Raising a 2-RDM bound without knowing the answer: 8 electrons in 8 orbitals of the cation [C+]1=NO1 with its C–N bond stretched to 1.80 Å

The cation CNO⁺ (SMILES [C+]1=NO1), with its C–N bond stretched from 1.37 to 1.80 Å. It lies in the xy plane. Bond lengths in Å: N–O 1.23. We keep 8 electrons in 8 atom-centred combinations of RHF/6-31G orbitals, and freeze the other 12. They are 1 = sp(N→O), 2 = sp(O→N), 3 = pz(N), 4 = pz(O), 5 = s(C), 6 = p(C), 7 = p(N), 8 = pz(C).

H = Σ h_pq E_pq + ½ Σ (pq|rs)(E_pq E_rs − δ_qr E_ps), where E_pq = a_p†a_q + b_p†b_q, and a and b annihilate up and down electrons. Our bounds are for this finite model, defined by these rounded integrals, with h_pq = h_qp, (pq|rs) = (qp|rs) = (rs|pq) and all others zero. Repulsion integrals under 5 were replaced by their mean field. All energies are in millihartree.
h11 = −4373, h22 = −4835, h33 = −3880, h44 = −4281, h55 = −3519, h66 = −3509, h77 = −3930, h88 = −3394, h12 = −725, h15 = 26, h16 = −74, h17 = −146, h25 = 15, h26 = −90, h27 = −36, h34 = −122, h38 = −38, h48 = −77, h56 = −223, h57 = 16, h67 = −122
(11|11) = 936, (11|22) = 587, (11|33) = 736, (11|44) = 453, (11|55) = 268, (11|66) = 319, (11|77) = 729, (11|88) = 289, (22|22) = 1078, (22|33) = 444, (22|44) = 826, (22|55) = 301, (22|66) = 350, (22|77) = 441, (22|88) = 335, (33|33) = 757, (33|44) = 373, (33|55) = 250, (33|66) = 292, (33|77) = 676, (33|88) = 267, (44|44) = 846, (44|55) = 298, (44|66) = 338, (44|77) = 364, (44|88) = 337, (55|55) = 657, (55|66) = 597, (55|77) = 273, (55|88) = 592, (66|66) = 654, (66|77) = 325, (66|88) = 573, (77|77) = 757, (77|88) = 287, (88|88) = 630
(12|12) = 18, (13|13) = 65, (17|17) = 63, (24|24) = 77, (37|37) = 41, (56|56) = 110, (58|58) = 115, (67|67) = 5, (68|68) = 35
(11|12) = 37, (11|15) = −27, (11|17) = 10, (11|25) = −6, (11|56) = 44, (11|57) = −22, (11|67) = −5, (22|12) = 29, (22|15) = −13, (22|17) = 9, (22|25) = −8, (22|26) = −13, (22|34) = −6, (22|48) = −16, (22|56) = 27, (22|57) = −14, (33|12) = 10, (33|15) = −18, (33|34) = −6, (33|38) = −5, (33|56) = 41, (33|57) = −19, (44|12) = 5, (44|15) = −8, (44|17) = 9, (44|26) = −5, (44|34) = −13, (44|48) = −13, (44|56) = 18, (44|57) = −11, (55|12) = 5, (55|15) = 9, (55|17) = 21, (55|25) = 5, (55|26) = −5, (55|27) = 6, (55|48) = −6, (55|56) = −14, (55|57) = 13, (55|67) = −9, (66|12) = 8, (66|17) = 31, (66|27) = 8, (66|56) = 27, (66|57) = 6, (66|67) = −5, (77|12) = 9, (77|15) = −17, (77|17) = 15, (77|27) = 6, (77|34) = −6, (77|56) = 50, (77|57) = −20, (88|12) = 6, (88|17) = 23, (88|27) = 6, (88|56) = 7, (88|67) = −8
(12|34) = 5, (13|14) = 7, (13|24) = 17, (13|37) = 8, (13|58) = 6, (16|56) = 5, (17|56) = 7, (24|58) = 6, (37|58) = 5, (56|67) = 8, (58|68) = 13

We want a good lower bound on the energy E of the lowest singlet, and will compare with a trial state only at the end. The variational 2-RDM (two-electron reduced density matrix) lower bound, or bootstrap, is a semidefinite program. Its unknowns are the one- and two-body moments (expectation values), and it minimizes ⟨H⟩ under conditions that the true state meets. The moments that it finds, the minimizer, need not be those of any state. They can be taken real, and averaged over spin rotations and the changes of orbitals' signs that leave H unchanged. We start with the sum rules ⟨N⟩ = 8, ⟨E_pq N⟩ = 8⟨E_pq⟩ and ⟨S²⟩ = 0, and with ⟨O†O⟩ ≥ 0 for every O that removes two electrons (the P condition), adds two (Q) or moves one (G). At each step we try further conditions, going on to larger ones, up to a limit, if none gains much. We shortlist them by their results, and from that list keep the cheapest that gains at least two thirds as much as the best.

For orbital 1, say, α1 = a1†a1, β1 = b1†b1, α1′ = 1 − α1, n1 = E11, m1 = 2 − n1, q1 = n1 − 1, S1 is its spin, and z1, s1 and d1 project on zero, single and double occupation. Numbers are computed in floating point unless they are called proved. Proved bounds are rounded outwards. Unproved energies and gains can be off by 1 in their last digit, as we round them so that they add up. Working uses the printed numbers, an expectation value given without working uses the unrounded moments, and a 0 may be a small number rounded.

Step 1. P, Q and G give −21894.197. We show a few of the moments, rounded, in units of 10⁻⁴.
moment | meaning | minimizer
q3 | excess electrons in pz(N) | −4583
q6 | excess electrons in p(C) | −3778
q7 | excess electrons in p(N) | 3582
q1q2 | excess electrons in sp(N→O) times excess electrons in sp(O→N) | −4424
q6q7 | excess electrons in p(C) times excess electrons in p(N) | −4094
q3q4 | excess electrons in pz(N) times excess electrons in pz(O) | −3831
S1·S2 | spin correlation of sp(N→O) and sp(O→N) | −4000
S6·S7 | spin correlation of p(C) and p(N) | −3981
S3·S4 | spin correlation of pz(N) and pz(O) | −2999
E21 | an electron from sp(N→O) to sp(O→N) | 9418
E12E43 | electrons from sp(O→N) to sp(N→O) and from pz(N) to pz(O) | 7859
E76 | an electron from p(C) to p(N) | 7576

Erdahl's T1 condition is ⟨O†O + OO†⟩ ≥ 0 for any sum O of products of three annihilators. The three-body terms cancel. T2 is like T1, but for products of a creator followed by two annihilators. The negative eigenvalues of the whole T1 matrix, over spin orbitals, add up to −14064 in those units, with most weight on products of the orbitals 568 (6%), 567 (4%), 348 (4%) and 578 (3%). Those of T2 add up to −64492, led by 5†48 (2%), 7†58 (2%), 6†67 (1%) and 6†48 (1%).

To find the numbered tests, we scan thousands of simple inequalities at the minimizer, and pick a few that it breaks, favouring short ones with a large estimated gain.

(1) The spin of p(C) can couple to s(C) only while that holds one electron, and S5·S6 is −¾ in a singlet and ¼ in a triplet. So S5·S6 ≤ ¼ s5.
⟨¼ s5 − S5·S6⟩ = ¼(306) − 187 = −110.5, which is impossible.

(2) The spin of s(C) can't pair fully with pz(N) and p(N) at once. They have spin j ≤ 1, and its product with a spin ½ is at least −(j + 1)/2. So S5·(S3 + S7) ≥ −s5.
⟨s5 + S3·S5 + S5·S7⟩ = 306 + (−251) + (−229) = −174, which is impossible.

(3) W = S3·S5 − 2 S5·S6 vanishes unless s(C) has an unpaired electron. If only orbital 3 has one too, W ≥ −¾, and if only 6 has, W ≥ −½. If both have, W is −¼ in the quartet and ¼ ± ½√7 in the doublets. So, rounding down, W ≥ −(9/8) s5.
⟨(9/8) s5 + S3·S5 − 2 S5·S6⟩ = (9/8)(306) + (−251) − 2(187) ≈ −281, which is impossible.

T2′ extends T2 by letting each of its two squares add its own single annihilators, on any of the same orbitals, to O. Braces limit O to some orbitals. Three sets in braces give the orbitals for each of O's three factors. We can ask that a few orbitals have a positive reduced density matrix, with only the electron numbers and spins that the other orbitals can complete. Its higher moments are new unknowns, shared with any other condition on those orbitals. A triangle inequality says that the probabilities of an occupation pattern on three spin orbitals and of its opposite have a nonnegative sum.
A condition's cost is its number of Lagrange multipliers: one for an equation or inequality, and r(r + 1)/2 for each spin block with r rows, which makes 6304 for P, Q and G. Its least eigenvalue is that of its matrix at the current minimizer, in the moments' units, with a row for each distinct product of operators. Its gain is the rise in the bound when we add it and solve again. A density matrix has a row for each allowed state. Higher moments are chosen to make the least eigenvalue as large as possible, even where kept conditions share them.
To search for good orbitals for a type of condition, we estimate the gains of many choices, solve with up to three of the most promising, and list the best. Other candidates may just take the orbitals of a numbered test. In all we solve with 15 conditions, and list 11.
condition | cost | least eigenvalue | gain
(2) alone | 1 | – | 0.711
(1) for every choice of orbitals | 56 | – | 1.151
density matrix of {3,5,6} | 105 | −15 | 1.008
(2) for every choice of orbitals | 168 | – | 0.723
(3) for every choice of orbitals | 336 | – | 0.978
T2′ on {6,7}†{4,8}{3,4,8} | 372 | −279 | 2.858
T1 on {5,6,8}{5,6,8}{2,6,7,8} | 379 | −208 | 6.987
density matrices of {1,5,6}, {2,5,6}, {5,6,7} and {5,6,8} | 420 | −18 | 4.960
T1 on {2,5,6,7,8} | 875 | −226 | 7.942
density matrix of {1,5,6,7} | 945 | −5.0 | 7.738
all triangle inequalities | 1120 | −89 | 0.485
We keep T1 on {5,6,8}{5,6,8}{2,6,7,8}, and the bound rises to −21887.210.

Step 2. The unit is now 10⁻³. From here on we mostly pick moments that have changed a lot, or that a test below depends on.
moment | meaning | last minimizer | minimizer
q3q4 | excess electrons in pz(N) times excess electrons in pz(O) | −383 | −387
S4·S5 | spin correlation of pz(O) and s(C) | −4 | 2
S6·S8 | spin correlation of p(C) and pz(C) | 24 | 12
S7·S8 | spin correlation of p(N) and pz(C) | −36 | −19
E76 | an electron from p(C) to p(N) | 758 | 784

The negative eigenvalues of T1 add up to −1131, led by 478 (4%), 458 (3%), 568 (3%) and 356 (3%). Those of T2 add up to −5235, led by 5†48 (2%), 3†48 (2%), 6†48 (1%) and 8†48 (1%).

(4) An odd number of electrons in pz(N), pz(O) and pz(C) leaves a net spin. With Y = q3 + q4 + n8 − 1 and T = S3 + S4 + S8, Y + 2Tz is odd, so its square is at least 1, and averaging over rotations gives 3Y² + 4T² ≥ 3.
⟨Y²⟩ = ⟨3 − 2 q3 − 2 q4 − n8 − s3 − s4 + 2 d8 + 2 q3q4 + 2 q3n8 + 2 q4n8⟩ = 3000 − 2(−466) − 2(358) − 262 − 472 − 576 + 2(35) + 2(−387) + 2(−117) + 2(−19) = 930
⟨T²⟩ = ⟨¾ s3 + ¾ s4 + ¾ s8 + 2 S3·S4 + 2 S3·S8 + 2 S4·S8⟩ = ¾(472) + ¾(576) + ¾(192) + 2(−299) + 2(−12) + 2(−134) = 40
⟨3Y² + 4T² − 3⟩ = 3(930) + 4(40) − 3000 = −50, which is impossible.

(5) This tests the spins and occupations of pz(N), pz(O) and pz(C) with the T2 operators u = b4†a3a4, v = b5†a3a5 and w = b8†a3a8, writing (u,v) for ⟨u†v + vu†⟩.
(u,u) = ⟨α3α4β4′ + α3′α4′β4⟩ = ⟨½ s4 + ⅔ S3·S4⟩ = ½(576) + ⅔(−299) ≈ 89
(v,v) = ⟨α3α5β5′ + α3′α5′β5⟩ = ⟨½ m5 − z5 + ⅔ S3·S5⟩ = ½(140) − 47 + ⅔(−35) ≈ −0.3, which is already impossible
(w,w) = ⟨α3α8β8′ + α3′α8′β8⟩ = ⟨½ n8 − d8 + ⅔ S3·S8⟩ = ½(262) − 35 + ⅔(−12) = 88
(u,v) = ⟨−a4†b5†b4a5⟩ = ⟨⅔ S4·S5⟩ = ⅔(2) ≈ 1.3
(u,w) = ⟨−a4†b8†b4a8⟩ = ⟨⅔ S4·S8⟩ = ⅔(−134) ≈ −89
(v,w) = ⟨−a5†b8†b5a8⟩ = ⟨⅔ S5·S8⟩ = ⅔(9) = 6
For O = u − v + w, (O,O) = 89 + (−0.3) + 88 − 2(1.3) + 2(−89) − 2(6) = −15.9, which is impossible.

We solve with 21 conditions, and list 12. From a long list like this one we also drop some at random, but never the best of all.
condition | cost | least eigenvalue | gain
(4) alone | 1 | – | 0.075
(4) for every choice of orbitals | 56 | – | 0.075
T2 on {4,5,8}†{3}{4,5,8} | 216 | −7.6 | 0.256
T2 on {1,6,7}†{3,4,8}{3,4,8} | 423 | −24 | 2.225
T1 on {3,6,7}{3,4,6,8}{4,6,7,8} | 796 | −24 | 3.784
T1 on {2,5,6,7,8} | 875 | −7.2 | 0.955
T1 on {3,4,6,7,8} | 875 | −24 | 3.918
density matrix of {3,4,7,8} | 945 | −0.58 | 7.697
T2′ on {3,4,5,8}†{5,8}{3,4,8} | 1588 | −30 | 1.899
T1 on {3,4,5,6}{3,6,7,8}{3,5,6,7,8} | 2163 | −28 | 7.366
T1 on {3,4,5,6,7,8} | 2695 | −29 | 8.294
T2 on {3,4,5,6,7,8}†{4,8}{3,4,6,8} | 3093 | −24 | 3.840
The last addition has cut the gain of T1 on {2,5,6,7,8} from 7.942 to 0.955. We keep the density matrix of {3,4,7,8}, and the bound rises to −21879.513.

Step 3.
moment | meaning | last minimizer | minimizer
m5 | holes in s(C) | 140 | 116
q7 | excess electrons in p(N) | 352 | 368
S3·S5 | spin correlation of pz(N) and s(C) | −35 | −12
S4·S8 | spin correlation of pz(O) and pz(C) | −134 | −107
E43 | an electron from pz(N) to pz(O) | 699 | 715

The negative eigenvalues of T1 add up to −789, led by 568 (4%), 467 (4%), 358 (4%) and 567 (3%). Those of T2 add up to −3560, led by 7†58 (2%), 3†67 (2%), 6†37 (1%) and 6†67 (1%).

(6) This tests the amplitude for moving a pair from s(C) to p(C) with the T2 operators u = b5†a6a7, v = b5†a5a7, w = b6†a5a7 and x = b5†a1a6.
(u,u) = ⟨β5′α6α7 + β5α6′α7′⟩ = ⟨¼ − ¼ q6 − ¼ q7 + ¼ m5q6 + ¼ m5q7 + ¼ q6q7 + ⅓ S5·S6 + ⅓ S5·S7 + ⅓ S6·S7⟩ = 13
(v,v) = ⟨α5β5′α7 + α5′β5α7′⟩ = ⟨½ m5 − z5 + ⅔ S5·S7⟩ = 6
(w,w) = ⟨α5β6′α7 + α5′β6α7′⟩ = ⟨¼ − ¼ q6 + ¼ q7 + ¼ m5q6 − ¼ m5q7 − ¼ q6q7 + ⅓ S5·S6 + ⅓ S5·S7 + ⅓ S6·S7⟩ = 406
(x,x) = ⟨α1β5′α6 + α1′β5α6′⟩ = ⟨¼ − ¼ q1 − ¼ q6 + ¼ q1m5 + ¼ q1q6 + ¼ m5q6 + ⅓ S1·S5 + ⅓ S1·S6 + ⅓ S5·S6⟩ = 403
(u,v) = ⟨−a6†a5 + a6†a5β5′ + a6†a5α7⟩ = ⟨−⅓ E65 + ½ E65m5 + ⅙ E65q7 − ⅙ E75E67⟩ = −9
(u,w) = ⟨−a6†b6†b5a5⟩ = ⟨−½ E65²⟩ = 68
(u,x) = ⟨a7†a1 − a7†a1β5′ − a7†a1α6⟩ = ⟨⅓ E71 − ⅓ E71m5 − ⅙ E71q6 + ⅙ E75E51 + ⅙ E61E76⟩ = 16
(v,w) = ⟨b6†b5α5′ − b6†b5α7⟩ = ⟨−⅓ E65 + ½ E65m5 − ⅓ E65q7 − ⅙ E75E67⟩ = −4
(v,x) = ⟨a1†a6†a7a5⟩ = ⟨⅙ E15E67 − ⅙ E65E17⟩ = 28
(w,x) = 0
For O = 11u + 10v − 2w − x, (O,O) = 121(13) + 100(6) + 4(406) + 403 + 220(−9) − 44(68) − 22(16) − 40(−4) − 20(28) + 4(0) = −1524, which is impossible.

The stability condition is ⟨[O†, [H, O]]⟩ ≥ 0 for every combination O of the E_pq, which keeps N and S and so can't lower the energy.
We solve with 13 conditions, and list 9.
condition | cost | least eigenvalue | gain
(6) alone | 1 | – | 0.305
stability condition | 2080 | – | 0.000
T1 on {2,4,5,6,7,8} | 2695 | −13 | 2.813
T1 on {3,4,5,6,7,8} | 2695 | −15 | 2.733
T1 on {5,6,7}{3,4,5,6,8}{1,3,4,6,7,8} | 4412 | −16 | 4.486
T2 on {1,3,4,5,6,7}†{3,5,6,7}{3,5,6,7} | 5322 | −12 | 1.057
T1 on {1,2,3,4,5,6,7} | 6958 | −14 | 5.381
T2′ on {1,2,5,6,7} | 10455 | −15 | 4.321
T2 on {4,5,6,7}†{3,4,5,6,7,8}{3,4,5,6,7,8} | 12270 | −18 | 1.789
We keep T1 on {5,6,7}{3,4,5,6,8}{1,3,4,6,7,8}, and the bound rises to −21875.027.

Step 4.
moment | meaning | last minimizer | minimizer
m5 | holes in s(C) | 116 | 104
S5·S6 | spin correlation of s(C) and p(C) | 4 | 0
S5·S7 | spin correlation of s(C) and p(N) | −11 | −4
E43 | an electron from pz(N) to pz(O) | 715 | 723
E76 | an electron from p(C) to p(N) | 794 | 799

The negative eigenvalues of T1 add up to −381, led by 126 (6%), 124 (5%), 123 (4%) and 567 (4%). Those of T2 add up to −1845, led by 6†67 (1%), 7†12 (1%), 8†12 (1%) and 5†12 (1%).

Doublet or quartet limits O to that spin.
We solve with 10 conditions, and list 7.
condition | cost | least eigenvalue | gain
density matrix of {1,2,6,7} | 945 | −0.14 | 2.143
all triangle inequalities | 1120 | 1.4 | 0.000
stability condition | 2080 | – | 0.000
T1 on {1,2,3,5,6,7} | 2695 | −7.5 | 2.311
T2 on {1,2,5,6,7}†{2,3,6,7}{1,3,5,6,7} | 14575 | −9.9 | 2.620
all of T1 | 15792 | −10 | 6.952
quartet T2 | 25200 | −8.9 | 6.688
We keep all of T1, and the bound rises to −21868.075.

Step 5.
moment | meaning | last minimizer | minimizer
S1·S4 | spin correlation of sp(N→O) and pz(O) | −31 | −24
S2·S4 | spin correlation of sp(O→N) and pz(O) | 29 | 22
S3·S6 | spin correlation of pz(N) and p(C) | −28 | −21
E21 | an electron from sp(N→O) to sp(O→N) | 940 | 943
E76 | an electron from p(C) to p(N) | 799 | 804

The negative eigenvalues of T2 add up to −366, led by 6†67 (4%), 7†67 (2%), 5†35 (2%) and 2†12 (2%).

condition | cost | least eigenvalue | gain
density matrices of {1,2,3,6} and {1,2,4,6} | 1890 | −0.03 | 0.971
quartet T2 | 25200 | −4.0 | 1.741
We keep quartet T2, and the bound rises to −21866.334.

We stop here, as the conditions' gains have become small next to their total so far.

How much is still missing? The bound has risen by 27.863, while the sum of T2's negative eigenvalues, in units of 10⁻³, has gone from −6449 to −117. But that sum can't see what T2 itself misses, so a small one doesn't mean a small gap. To know, we need an upper bound.
A configuration lists the number of electrons in each orbital. The upper bound comes from a trial state, here the lowest singlet eigenvector, at −21856.758. Its main configurations, with their weights rounded down, are 11112110 13.6%, 11022110 11.5%, 11022020 10.4%, 02112110 9.2%, 11112020 5.7%, 02022020 5.2%. So the gap was 37.439 and is now 9.576, with 74% of it closed.

These five additions cost 46728. Leaving out each addition in turn would lose 0.000, 1.082, 0.000, 2.005 and 1.741. So T1 on {5,6,7}{3,4,5,6,8}{1,3,4,6,7,8}, for one, could now be dropped. For comparison, P, Q and G would leave 13.024 with all of T1 at a cost of 15792, or 1.655 with all of T2′ at a cost of 164856.

For the conditions that we kept, the Lagrange multipliers write H as a constant plus terms with nonnegative expectation values (a sum-of-squares certificate, too long to print). Rounding them and the trial state, checking in exact arithmetic and rounding the result outwards proves −21866.335 ≤ E ≤ −21856.758.
Evaluating the certificate in the trial state shows where the remaining gap is, rounded so as to add up: 0.361 in P, 0.663 in Q, 3.482 in G, 0.862 in the density matrix of {3,4,7,8}, 2.473 in all of T1 and 1.735 in quartet T2. The other conditions have under 0.001 each.